The order of the low levels of BH₃⁶⁺ (line with spacings R, 3R/2 and R, R = 1.25 bohr)

Two electrons move in the continuum around fixed nuclei: H(1), B, H(2) and H(3) lie on a line in that order, with spacings R, 3R/2 and R, where R = 1.25. In atomic units Ĥ = h₁ + h₂ + 1/r₁₂, with h = −∇²/2 − 1/r_H(1) − 5/r_B − 1/r_H(2) − 1/r_H(3). Energies omit the nuclear repulsion, 1/1.25 + 5/1.25 + 5/1.875 + 1/3.125 + 5/3.125 + 1/4.375 ≈ 9.615. The point group is C∞v, of whose rotations about the z axis only multiples of 45° are used to sort the states. Levels are numbered 1¹Σ⁺, 2¹Σ⁺, … in each sector. How much of their order can be proved?

Bounds are rounded outwards (lower ones down, upper ones up). Gaps come from the printed numbers.

The states of h below −1.44 are counted by the eigenvalues above 1 of its Birman–Schwinger kernel. Expanding that in 2024 Sturmians, with a bound on the rest, shows that eigenvalue number 32 is at most 0.991, so there are only 31: 11×σ + 6×π + 3×δ + φ. Gaussian orbitals |i⟩ approximate those, and 7×σ + 3×π + δ more allow for correlation. Bounds on their residuals prove h ≥ Σ eᵢ|i⟩⟨i| − 1.44(1 − P), where P projects on all 46. These are the main ones used below, with their radius about the centre of charge, their mean inverse distance from each kind of centre (which shows where they sit) and their e:

orbital | √⟨r²⟩ | ⟨1/r_H(1)⟩ | ⟨1/r_B⟩ | ⟨1/r_H(2)⟩ | ⟨1/r_H(3)⟩ | e
1σ | 0.584 | 0.80 | 5.01 | 0.53 | 0.32 | −14.169
2σ | 1.37 | 1.30 | 1.23 | 0.49 | 0.29 | −5.084
3σ | 1.21 | 0.60 | 1.21 | 0.79 | 0.40 | −4.782
1π | 1.14 | 0.70 | 1.30 | 0.50 | 0.31 | −4.633
4σ | 1.9 | 0.40 | 0.67 | 1.25 | 0.82 | −3.559
5σ | 2.0 | 0.97 | 0.74 | 0.47 | 0.39 | −2.913
2π | 1.8 | 0.53 | 0.63 | 0.61 | 0.40 | −2.831
1δ | 1.9 | 0.50 | 0.64 | 0.43 | 0.30 | −2.570
6σ | 2.6 | 0.61 | 0.64 | 0.43 | 0.42 | −2.534

Without repulsion a configuration has its bare energy, the sum of its e. A state with an electron outside P is only known to lie above −14.169 − 1.44 = −15.609, a ceiling on every bound from these orbitals. Bazley's projection restores part of the repulsion: by Cauchy–Schwarz, 1/r₁₂ is at least the operator that is (Q r₁₂ Q)⁻¹ on a set Q of configurations and 0 elsewhere, so that replacement lowers every level. Here Q holds all 2116 products, and the true Ĥ in the same space gives upper bounds (32 s). Each gap is relative to the level's distance below the one-electron ion at −14.154.

level | leading configuration (uncertified) | its bare energy | lower | upper | gap
1¹Σ⁺ | (1σ)² 98% | −14.169 − 14.169 = −28.338 | −25.566 | −25.329 | 2.1%
1³Σ⁺ | 1σ 2σ 97% | −14.169 − 5.084 = −19.253 | −18.227 | −18.197 | 0.74%
2¹Σ⁺ | 1σ 2σ 91% | −14.169 − 5.084 = −19.253 | −18.139 | −18.094 | 1.1%
2³Σ⁺ | 1σ 3σ 96% | −14.169 − 4.782 = −18.951 | −18.081 | −18.055 | 0.67%
3¹Σ⁺ | 1σ 3σ 87% | −14.169 − 4.782 = −18.951 | −17.971 | −17.920 | 1.4%
1³Π | 1σ 1π 97% | −14.169 − 4.633 = −18.802 | −17.712 | −17.685 | 0.76%
1¹Π | 1σ 1π 94% | −14.169 − 4.633 = −18.802 | −17.616 | −17.570 | 1.3%
3³Σ⁺ | 1σ 4σ 92% | −14.169 − 3.559 = −17.728 | −17.137 | −17.104 | 1.1%
4¹Σ⁺ | 1σ 4σ 87% | −14.169 − 3.559 = −17.728 | −17.089 | −17.043 | 1.6%
4³Σ⁺ | 1σ 5σ 88% | −14.169 − 2.913 = −17.082 | −16.442 | −16.409 | 1.5%
5¹Σ⁺ | 1σ 5σ 83% | −14.169 − 2.913 = −17.082 | −16.431 | −16.396 | 1.6%
2³Π | 1σ 2π 95% | −14.169 − 2.831 = −17.000 | −16.420 | −16.392 | 1.3%
2¹Π | 1σ 2π 95% | −14.169 − 2.831 = −17.000 | −16.415 | −16.386 | 1.3%
5³Σ⁺ | 1σ 6σ 88% | −14.169 − 2.534 = −16.703 | −16.157 | −16.129 | 1.4%
1³Δ | 1σ 1δ 95% | −14.169 − 2.570 = −16.739 | −16.150 | −16.120 | 1.5%
1¹Δ | 1σ 1δ 95% | −14.169 − 2.570 = −16.739 | −16.149 | −16.118 | 1.6%

The same calculation puts every other level at −16.112 or above, so exactly 5·1 + 3·2 + 5·3 + 3·6 = 44 states lie lower, counting each level's spin and spatial degeneracy. The proved order is 1¹Σ⁺ < 1³Σ⁺ < 2¹Σ⁺ < 2³Σ⁺ < 3¹Σ⁺ < 1³Π < 1¹Π < 3³Σ⁺ < 4¹Σ⁺ < {4³Σ⁺, 5¹Σ⁺, 2³Π, 2¹Π} < {5³Σ⁺, 1³Δ, 1¹Δ}, with overlapping enclosures in braces.

Separate Temple–Lehmann bounds with correlated Gaussians narrow 1¹Σ⁺ to [−25.3391377, −25.3391241], 1³Σ⁺ to [−18.2003, −18.1984], 2¹Σ⁺ to [−18.0992, −18.0959], 2³Σ⁺ to [−18.0578, −18.0560], 3¹Σ⁺ to [−17.9261, −17.9227], 1³Π to [−17.687152, −17.686572] and 4¹Σ⁺ to [−17.065, −17.047].

Where one configuration makes up at least half of both a triplet and a singlet of the same symmetry, the best of these enclosures test Hund's rule. The means are those of the pure configuration in each spin:

configuration | levels | ⟨r₁₂⟩ | ⟨1/r₁₂⟩ | singlet − triplet | lower level
1σ 2σ | 1³Σ⁺, 2¹Σ⁺ | 1.09, 1.04 | 1.09, 1.26 | [0.0992, 0.1044] | triplet
1σ 3σ | 2³Σ⁺, 3¹Σ⁺ | 1.27, 1.25 | 0.934, 1.13 | [0.1299, 0.1351] | triplet
1σ 1π | 1³Π, 1¹Π | 1.03, 0.976 | 1.17, 1.35 | [0.070572, 0.117152] | triplet
1σ 4σ | 3³Σ⁺, 4¹Σ⁺ | 2.07, 2.06 | 0.604, 0.657 | [0.039, 0.090] | triplet
1σ 5σ | 4³Σ⁺, 5¹Σ⁺ | 1.80, 1.79 | 0.707, 0.750 | [−0.022, 0.046] | undecided
1σ 2π | 2³Π, 2¹Π | 1.86, 1.86 | 0.629, 0.636 | [−0.023, 0.034] | undecided
1σ 1δ | 1³Δ, 1¹Δ | 1.81, 1.81 | 0.641, 0.645 | [−0.029, 0.032] | undecided